Bounding an observable with 2-RDM conditions: one B–C σ bond and one C=C bond of the molecule B1=NCC=C1 with its C3–H7 bond stretched to 1.65 Å

The molecule C₃H₄BN (SMILES B1=NCC=C1, with its heavy atoms numbered from the left), with its C3–H7 bond stretched from 1.09 to 1.65 Å. Bond lengths in Å: C4–C5 1.34; B–C5 1.51. We keep 6 electrons in 6 localized RHF/6-31G orbitals, and freeze the other 28. Filled in the mean field: 1 = σ(C4–C5), 2 = σ(B–C5), 3 = π(C4–C5). Empty: 4 = π*(C4–C5), 5 = σ*(B–C5), 6 = σ*(C4–C5).

H = Σ h_pq E_pq + ½ Σ (pq|rs)(E_pq E_rs − δ_qr E_ps), where E_pq = a_p†a_q + b_p†b_q, and a and b annihilate up and down electrons. Our bounds are for this finite model, defined by these rounded integrals, with h_pq = h_qp, (pq|rs) = (qp|rs) = (rs|pq) and all others zero. Repulsion integrals under 8 were replaced by their mean field. All energies are in millihartree.
h11 = −3405, h22 = −2927, h33 = −2541, h44 = −2260, h55 = −2000, h66 = −2128, h12 = −219, h15 = 52, h16 = 168, h23 = 1, h25 = 343, h26 = 81, h34 = 194, h45 = −1, h46 = 3, h56 = 5
(11|11) = 747, (11|22) = 416, (11|33) = 498, (11|44) = 508, (11|55) = 427, (11|66) = 673, (22|22) = 648, (22|33) = 387, (22|44) = 379, (22|55) = 594, (22|66) = 423, (33|33) = 436, (33|44) = 447, (33|55) = 383, (33|66) = 483, (44|44) = 488, (44|55) = 381, (44|66) = 516, (55|55) = 585, (55|66) = 436, (66|66) = 660
(12|12) = 17, (13|13) = 58, (14|14) = 24, (15|15) = 17, (16|16) = 145, (23|23) = 27, (24|24) = 21, (25|25) = 135, (26|26) = 20, (34|34) = 130, (35|35) = 13, (36|36) = 25, (45|45) = 16, (46|46) = 39, (56|56) = 22
(11|12) = 16, (11|15) = −8, (11|25) = −96, (11|26) = −33, (22|12) = 25, (22|15) = −26, (22|16) = −82, (22|25) = −38, (22|34) = −102, (22|56) = 9, (33|12) = 13, (33|16) = −9, (33|25) = −68, (33|26) = −17, (33|34) = −13, (44|12) = 10, (44|16) = 12, (44|25) = −80, (44|26) = −16, (44|34) = 13, (55|12) = 19, (55|15) = −21, (55|16) = −90, (55|25) = −44, (55|34) = −101, (66|12) = 12, (66|25) = −106, (66|26) = −25
(12|15) = −13, (12|16) = −10, (12|25) = −8, (12|26) = −14, (12|56) = 15, (13|23) = 16, (13|24) = −15, (13|45) = 11, (13|46) = 43, (14|23) = −8, (14|36) = 24, (15|26) = 13, (15|56) = −17, (16|25) = 43, (16|34) = 105, (23|24) = −22, (23|35) = −10, (23|36) = −8, (23|45) = 16, (23|46) = 11, (24|35) = 12, (24|45) = −16, (24|46) = −11, (25|34) = 43, (26|34) = −9, (26|56) = −18, (35|45) = −13, (45|46) = 8

We want two-sided bounds on A = E31², twice the amplitude for moving a pair from σ(C4–C5) to π(C4–C5), in the lowest singlet. Which conditions matter for it? The variational 2-RDM (two-electron reduced density matrix) lower bound, or bootstrap, is a semidefinite program. Its unknowns are the one- and two-body moments (expectation values), and it minimizes ⟨H⟩ under conditions that the true state meets. The moments that it finds, the minimizer, need not be those of any state. They can be taken real, and averaged over spin rotations. We start with the sum rules ⟨N⟩ = 6, ⟨E_pq N⟩ = 6⟨E_pq⟩ and ⟨S²⟩ = 0, and with ⟨O†O⟩ ≥ 0 for every O that removes two electrons (the P condition), adds two (Q) or moves one (G). To bound A, we minimize ⟨A⟩ or ⟨−A⟩ instead, with the ceiling ⟨H⟩ ≤ −10976.27, which is just above the energy of the trial state. At each step we try further conditions, going on to larger ones, up to a limit, if none gains much. We shortlist them by their results, and from that list keep the cheapest that narrows the range at least three quarters as much as the best. Tables also give the gain in the energy bound.

For orbital 1, say, α1 = a1†a1, β1 = b1†b1, α1′ = 1 − α1, n1 = E11, m1 = 2 − n1, S1 is its spin, and z1, s1 and d1 project on zero, single and double occupation. A configuration lists the number of electrons in each orbital. We compare with a trial state, here the lowest singlet eigenvector, at −10976.277. Its main configurations, with their weights rounded down, are 222000 95.6%, 220200 2.4%, 121101 0.78%, 202020 0.49%, 022002 0.26%, 211110 0.17%. Numbers are computed in floating point unless they are called proved. Proved bounds are rounded outwards. Unproved energies and gains can be off by 1 in their last digit, as we round them so that they add up. Working uses the printed numbers, an expectation value given without working uses the unrounded moments, and a 0 may be a small number rounded.

The trial state has ⟨A⟩ = 0.0054. Adding λA to H, made Hermitian, would change its energy by λ⟨A⟩ − ½χλ² to second order, with χ = 0.0347 per hartree. So actual states with a small extra energy g can shift ⟨A⟩ by about √(2χg). P, Q and G bound the energy by −10979.711, which is g = 3.441 below the ceiling, and that suggests a range of ±0.0155. Diagonalizing H + λA for all λ shows that actual singlet states within that g shift it by −0.0163 and +0.0167 at most.

Step 1. The range is −0.0161 to 0.0252, a width of 0.0413. We always look at the end that is further from the trial state's value. Here that is the lower end, the minimizer of ⟨A⟩. We show a few of the moments, rounded, in units of 10⁻⁴. We mostly pick ones that differ a lot from the trial state's, or that A or a test below depends on.
moment | meaning | trial state | minimizer
d6 | σ*(C4–C5) doubly occupied | 31 | 44
m3 | holes in π(C4–C5) | 594 | 813
n4 | electrons in π*(C4–C5) | 597 | 821
z1 | σ(C4–C5) empty | 31 | 60
m1n6 | holes in σ(C4–C5) times electrons in σ*(C4–C5) | 204 | 278
E31² | a pair from σ(C4–C5) to π(C4–C5) | 54 | −161
E43² | a pair from π(C4–C5) to π*(C4–C5) | −3068 | −3572
Against the trial state, the minimizer changes the terms of H that move no electrons by +12.82. Among the others, it saves most on moving a pair from π(C4–C5) to π*(C4–C5) (−6.55), then two electrons from σ(C4–C5) and π(C4–C5) to π*(C4–C5) and σ*(C4–C5) (−2.77).
With K = n4 + n5 + n6 electrons excited, ⟨K(K − 1)⟩/⟨K⟩ would be 1 for double excitations alone. It is 1.05 in the trial state and 1.40 in the minimizer, whose excitations come in larger bunches.

To find the numbered tests, we scan thousands of simple inequalities at the minimizer, and pick a few that it breaks, favouring short ones with a large estimated gain. For contrast, we sometimes add one that it meets.

(1) X = α6 + β6 − α1′ takes integer values, so X(X − 1) ≥ 0.
⟨½X(X − 1)⟩ = ⟨α1′ − α1′α6 − α1′β6 + α6β6⟩ = 90 − 83 − 56 + 44 = −5, which is impossible. The trial state gives 4.7.

(2) The spin of π*(C4–C5) can couple to σ(C4–C5) only while that holds one electron, and S1·S4 is −¾ in a singlet and ¼ in a triplet. So S1·S4 ≤ ¼ s1.
⟨¼ s1 − S1·S4⟩ = ¼(61) − 26 = −10.75, which is impossible. The trial state gives 2.9.

(3) W = 3 S1·S6 + 2 S1·S3 vanishes unless σ(C4–C5) has an unpaired electron. If only orbital 6 has one too, W ≥ −9/4, and if only 3 has, W ≥ −3/2. If both have, W is 5/4 in the quartet and −5/4 ± ½√7 in the doublets. So, rounding down, W ≥ −(21/8) s1.
⟨(21/8) s1 + 3 S1·S6 + 2 S1·S3⟩ = (21/8)(61) + 3(−42) + 2(−41) ≈ −48, which is impossible. The trial state gives 18.5.

Erdahl's T1 condition is ⟨O†O + OO†⟩ ≥ 0 for any sum O of products of three annihilators. The three-body terms cancel. T2 is like T1, but for products of a creator followed by two annihilators. Braces limit O to some orbitals. Three sets in braces give the orbitals for each of O's three factors. We can ask that a few orbitals have a positive reduced density matrix, with only the electron numbers and spins that the other orbitals can complete. Its higher moments are new unknowns, shared with any other condition on those orbitals. The Brillouin conditions are ⟨[H, E_pq]⟩ = 0, which holds in any eigenstate. The stability condition is ⟨[O†, [H, O]]⟩ ≥ 0 for every combination O of the E_pq, which keeps N and S and so can't lower the energy.
A condition's cost is its number of Lagrange multipliers: one for an equation or inequality, and r(r + 1)/2 for each spin block with r rows, which makes 2034 for P, Q and G.
To search for good orbitals for a type of condition, we estimate the gains of many choices for the end that we look at, solve with up to three of the most promising, and list the best for that end. Other candidates may just take the orbitals of a numbered test. In all we solve with 17 conditions, and list 10.
condition | cost | energy gain | least ⟨A⟩ | greatest ⟨A⟩ | width
(3) alone | 1 | 0.000 | −0.0153 | 0.0250 | 0.0403
Brillouin conditions | 15 | 0.000 | −0.0161 | 0.0250 | 0.0411
(2) for every choice of orbitals | 30 | 0.013 | −0.0148 | 0.0246 | 0.0394
(1) for every choice of orbitals | 30 | 0.005 | −0.0160 | 0.0252 | 0.0412
density matrix of {1,3,6} | 105 | 0.087 | −0.0127 | 0.0233 | 0.0360
(3) for every choice of orbitals | 120 | 0.040 | −0.0150 | 0.0247 | 0.0397
T2 on {1,2,3}†{6}{1,2,3} | 216 | 0.030 | −0.0136 | 0.0235 | 0.0371
T1 on {1,3,4,6} | 220 | 0.273 | −0.0125 | 0.0225 | 0.0350
T1 on {4,6}{1,2,3}{4,5,6} | 345 | 1.097 | −0.0103 | 0.0207 | 0.0310
stability condition | 666 | 0.000 | −0.0161 | 0.0252 | 0.0413
The Brillouin conditions close 0% of the energy gap, and under 1% of the range. We keep T1 on {4,6}{1,2,3}{4,5,6}.

Step 2. We look at the lower end, the minimizer of ⟨A⟩. The unit is now 10⁻⁵.
moment | meaning | trial state | minimizer
m3 | holes in π(C4–C5) | 5943 | 7253
n4 | electrons in π*(C4–C5) | 5974 | 7387
z2 | σ(B–C5) empty | 534 | 682
E31² | a pair from σ(C4–C5) to π(C4–C5) | 540 | −1032
E43² | a pair from π(C4–C5) to π*(C4–C5) | −30677 | −34339
⟨K(K − 1)⟩/⟨K⟩ is 1.24, against 1.05 in the trial state.

(4) The spin of π*(C4–C5) can couple to σ(B–C5) only while that holds one electron. So S2·S4 ≤ ¼ s2.
⟨¼ s2 − S2·S4⟩ = ¼(123) − 46 = −15.25, which is impossible. The trial state gives 28.8.

(5) This tests the amplitude for moving two electrons from σ(B–C5) and π*(C4–C5) to π(C4–C5) and σ*(B–C5) with the T2 operators u = b2†a2a5, v = b2†a3a4 and w = b3†a2a4, writing (u,v) for ⟨u†v + vu†⟩.
(u,u) = ⟨α2β2′α5 + α2′β2α5′⟩ = ⟨α2′ − α2′β2′ − α2′α5 + β2′α5⟩ = 744 − 682 − 715 + 655 = 2
(v,v) = ⟨β2′α3α4 + β2α3′α4′⟩ = ⟨α3′ − β2′α3′ + β2′α4 − α3′α4⟩ = 3626 − 189 + 227 − 3568 = 96
(w,w) = ⟨α2β3′α4 + α2′β3α4′⟩ = ⟨α2′ − α2′β3′ − α2′α4 + β3′α4⟩ = 744 − 189 − 196 + 3264 = 3623
(u,v) = ⟨a2†a5†a4a3⟩ = −10
(u,w) = ⟨−a5†b3†b2a4⟩ = 469
(v,w) = ⟨−a3†b3†b2a2⟩ = −440
For O = 6u − 2v − w, (O,O) = 36(2) + 4(96) + 3623 − 24(−10) − 12(469) + 4(−440) = −3069, which is impossible. The trial state gives 1559.

(6) Let T = S2 + S4 + S5, the spin of σ(B–C5), π*(C4–C5) and σ*(B–C5), and X = s4 − s2 − s5. If just 4 is singly occupied, X = 1 and a spin is left over, so T² ≥ ¾. Otherwise X ≤ 0. So T² ≥ ¾X.
⟨T² − ¾X⟩ = ⟨(3/2) s2 + (3/2) s5 + 2 S2·S4 + 2 S2·S5 + 2 S4·S5⟩ = (3/2)(123) + (3/2)(216) + 2(46) + 2(−90) + 2(−111) = 198.5, so it holds. The trial state gives 485.

T2′ extends T2 by letting each of its two squares add its own single annihilators, on any of the same orbitals, to O.
We solve with 15 conditions, and list 9.
condition | cost | energy gain | least ⟨A⟩ | greatest ⟨A⟩ | width
(5) alone | 1 | 0.188 | −0.0092 | 0.0205 | 0.0297
(5) with any coefficients | 6 | 0.223 | −0.0092 | 0.0205 | 0.0297
density matrix of {2,4} | 15 | 0.013 | −0.0103 | 0.0207 | 0.0310
Brillouin conditions | 15 | 0.017 | −0.0101 | 0.0203 | 0.0304
(4) for every choice of orbitals | 30 | 0.013 | −0.0103 | 0.0206 | 0.0309
density matrix of {2,4,5} | 105 | 0.143 | −0.0096 | 0.0202 | 0.0298
T2′ on {2,3}†{2,3}{4,5} | 336 | 0.284 | −0.0090 | 0.0201 | 0.0291
T1 on {1,2,3}{1,2,3}{4,5,6} | 423 | 0.717 | −0.0065 | 0.0182 | 0.0247
stability condition | 666 | 0.000 | −0.0103 | 0.0207 | 0.0310
We keep T1 on {1,2,3}{1,2,3}{4,5,6}.

Step 3. We look at the upper end, the minimizer of ⟨−A⟩.
moment | meaning | trial state | minimizer
n4 | electrons in π*(C4–C5) | 5974 | 7328
z1 | σ(C4–C5) empty | 313 | 537
m1n4 | holes in σ(C4–C5) times electrons in π*(C4–C5) | 967 | 1829
E31² | a pair from σ(C4–C5) to π(C4–C5) | 540 | 1824
E43² | a pair from π(C4–C5) to π*(C4–C5) | −30677 | −33167

(7) This tests the amplitude for moving two electrons from σ(C4–C5) and π*(C4–C5) to π(C4–C5) and σ*(C4–C5) with the T1 operators u = a1a4a6, v = a2a3a6 and w = a1a2a4.
(u,u) = ⟨α1α4α6 + α1′α4′α6′⟩ = ⟨α1′ − α1′α4 − α1′α6 + α4α6⟩ = 993 − 386 − 736 + 137 = 8
(v,v) = ⟨α2α3α6 + α2′α3′α6′⟩ = ⟨α6 + α2′α3′ − α2′α6 − α3′α6⟩ = 857 + 89 − 79 − 226 = 641
(w,w) = ⟨α1α2α4 + α1′α2′α4′⟩ = ⟨α4 + α1′α2′ − α1′α4 − α2′α4⟩ = 3664 + 101 − 386 − 184 = 3195
(u,v) = ⟨a1†a4†a3a2⟩ = −76
(u,w) = ⟨a6†a2α1′ − a6†a2α4⟩ = −9 − (−25) = 16
(v,w) = ⟨−a3†a6†a4a1⟩ = 1245
For O = 8u + 3v − w, (O,O) = 64(8) + 9(641) + 3195 + 48(−76) − 16(16) − 6(1245) = −1898, which is impossible. The trial state gives 2830.

(8) This tests the spins and occupations of σ(C4–C5), π(C4–C5) and σ*(C4–C5) with the T2 operators u = b1†a1a6, v = b2†a2a6 and w = b3†a3a6.
(u,u) = ⟨α1β1′α6 + α1′β1α6′⟩ = ⟨α1′ − α1′β1′ − α1′α6 + β1′α6⟩ = 993 − 537 − 736 + 377 = 97
(v,v) = ⟨α2β2′α6 + α2′β2α6′⟩ = ⟨α2′ − α2′β2′ − α2′α6 + β2′α6⟩ = 736 − 576 − 79 + 94 = 175
(w,w) = ⟨α3β3′α6 + α3′β3α6′⟩ = ⟨α3′ − α3′β3′ − α3′α6 + β3′α6⟩ = 3510 − 2971 − 226 + 369 = 682
(u,v) = ⟨−a1†b2†b1a2⟩ = −47
(u,w) = ⟨−a1†b3†b1a3⟩ = −233
(v,w) = ⟨−a2†b3†b2a3⟩ = −98
For O = 5u + 2v + 2w, (O,O) = 25(97) + 4(175) + 4(682) + 20(−47) + 20(−233) + 8(−98) = −531, which is impossible. The trial state gives 326.

Doublet or quartet limits O to that spin.
We solve with 23 conditions, and list 10. From a long list like this one we also drop some at random, but never the best of all for that end.
condition | cost | energy gain | least ⟨A⟩ | greatest ⟨A⟩ | width
(7) alone | 1 | 0.000 | −0.0065 | 0.0182 | 0.0247
(8) alone | 1 | 0.004 | −0.0064 | 0.0180 | 0.0244
Brillouin conditions | 15 | 0.021 | −0.0063 | 0.0180 | 0.0243
T1 on {1,2}{2,6}{3,4} | 126 | 0.024 | −0.0064 | 0.0179 | 0.0243
T2 on {1,2,3}†{6}{1,2,3} | 216 | 0.008 | −0.0064 | 0.0179 | 0.0243
T2′ on {1,2,6}†{5}{1,2} | 231 | 0.000 | −0.0065 | 0.0182 | 0.0247
quartet T2 on {1,2,3,4,5,6}†{2,4,5}{3,4,5} | 666 | 0.103 | −0.0060 | 0.0174 | 0.0234
T1 on {1,2,3,4,6} | 875 | 0.255 | −0.0050 | 0.0170 | 0.0220
density matrices of {1,2,5,6} and {2,3,4,5} | 1720 | 0.694 | −0.0033 | 0.0140 | 0.0173
T2′ on {2,3,4,5}†{2,5}{2,3,4,5} | 1806 | 0.090 | −0.0060 | 0.0175 | 0.0235
We keep the density matrices of {1,2,5,6} and {2,3,4,5}.

Step 4. We look at the lower end, the minimizer of ⟨A⟩. The unit is now 10⁻⁴.
moment | meaning | trial state | minimizer
m3 | holes in π(C4–C5) | 594 | 646
n4 | electrons in π*(C4–C5) | 597 | 654
m3n4 | holes in π(C4–C5) times electrons in π*(C4–C5) | 1080 | 1202
E31² | a pair from σ(C4–C5) to π(C4–C5) | 54 | −33
E43² | a pair from π(C4–C5) to π*(C4–C5) | −3068 | −3241

(9) This tests the amplitude for moving two electrons from σ(C4–C5) to π(C4–C5) and π*(C4–C5) with the T1 operators u = a1b1a6, v = a3a4b6 and w = b3a4a6.
(u,u) = ⟨α1β1α6 + α1′β1′α6′⟩ = ⟨α6 + α1′β1′ − α1′α6 − β1′α6⟩ = 77 + 34 − 70 − 37 = 4
(v,v) = ⟨α3α4β6 + α3′α4′β6′⟩ = ⟨α3′ − α3′α4 − α3′β6 + α4β6⟩ = 323 − 317 − 31 + 36 = 11
(w,w) = ⟨β3α4α6 + β3′α4′α6′⟩ = ⟨β3′ − β3′α4 − β3′α6 + α4α6⟩ = 323 − 284 − 31 + 14 = 22
(u,v) = 0
(u,w) = ⟨−a4†b3†b1a1⟩ = 8
(v,w) = ⟨−a3†b6†b3a6⟩ = 13
For O = u + v − w, (O,O) = 4 + 11 + 22 + 2(0) − 2(8) − 2(13) = −5, which is impossible. The trial state gives 21.

We solve with 18 conditions, and list 10.
condition | cost | energy gain | least ⟨A⟩ | greatest ⟨A⟩ | width
Brillouin conditions | 15 | 0.004 | −0.0032 | 0.0139 | 0.0171
T1 on {1,3,4,6} | 220 | 0.017 | −0.0030 | 0.0139 | 0.0169
quartet T2 on {1,2,3,4}†{1,4,6}{3,4,6} | 300 | 0.013 | −0.0031 | 0.0139 | 0.0170
density matrices of {1,2,4}, {1,3,4}, {1,4,5} and {1,4,6} | 420 | 0.042 | −0.0030 | 0.0139 | 0.0169
density matrix of {1,3,4,6} | 860 | 0.212 | −0.0018 | 0.0131 | 0.0149
T1 on {1,2,3,4,6} | 875 | 0.157 | −0.0021 | 0.0132 | 0.0153
T2′ on {1,2,5,6}†{1,6}{3,4} | 1126 | 0.037 | −0.0028 | 0.0139 | 0.0167
all of T1 | 2695 | 0.251 | −0.0016 | 0.0127 | 0.0143
T2′ on {1,3,4,6} | 2928 | 0.033 | −0.0028 | 0.0139 | 0.0167
T2 on {1,2,3,5,6}†{3,4}{1,2,4,5,6} | 5595 | 0.363 | −0.0008 | 0.0123 | 0.0131
We keep T2 on {1,2,3,5,6}†{3,4}{1,2,4,5,6}.

Step 5. We look at the upper end, the minimizer of ⟨−A⟩.
moment | meaning | trial state | minimizer
m3 | holes in π(C4–C5) | 594 | 633
n4 | electrons in π*(C4–C5) | 597 | 650
E31² | a pair from σ(C4–C5) to π(C4–C5) | 54 | 123
E43² | a pair from π(C4–C5) to π*(C4–C5) | −3068 | −3159
E61E43 | electrons from σ(C4–C5) to σ*(C4–C5) and from π(C4–C5) to π*(C4–C5) | −1602 | −1659

We solve with 18 conditions, and list 10.
condition | cost | energy gain | least ⟨A⟩ | greatest ⟨A⟩ | width
Brillouin conditions | 15 | 0.001 | −0.0008 | 0.0123 | 0.0131
density matrix of {1,3,4} | 105 | 0.005 | −0.0008 | 0.0123 | 0.0131
density matrices of {1,2,3}, {1,2,4}, {1,3,4} and {1,3,5} | 420 | 0.005 | −0.0008 | 0.0123 | 0.0131
T1 on {3,4}{1,3,6}{1,2,4,6} | 480 | 0.008 | −0.0008 | 0.0122 | 0.0130
stability condition | 666 | 0.000 | −0.0008 | 0.0123 | 0.0131
T1 on {1,2,3,4,6} | 875 | 0.025 | −0.0007 | 0.0121 | 0.0128
all of T1 | 2695 | 0.082 | −0.0004 | 0.0117 | 0.0121
T2′ on {1,2,3,4,6}†{1,3,6}{1,4,6} | 3705 | 0.006 | −0.0008 | 0.0123 | 0.0131
T2′ on {1,2,3,4,6} | 10455 | 0.062 | −0.0005 | 0.0118 | 0.0123
T2 on {1,2,3,4,6}†{1,3,6}{1,2,3,4,5,6} | 11010 | 0.047 | −0.0005 | 0.0119 | 0.0124
We keep all of T1.

For comparison, we add whole conditions to P, Q and G in place of ours.
condition | cost | energy gap | width | width with the Brillouin conditions too
all of T1 | 2695 | 0.802 | 0.0164 | 0.0163
all of T2′ | 30201 | 0.098 | 0.0054 | 0.0054

For the conditions that we kept, the Lagrange multipliers write A and −A as constants plus terms with nonnegative expectation values (sum-of-squares certificates, too long to print). Rounding them and the trial state, checking in exact arithmetic and rounding the result outwards proves −0.0004 ≤ ⟨A⟩ ≤ 0.0117.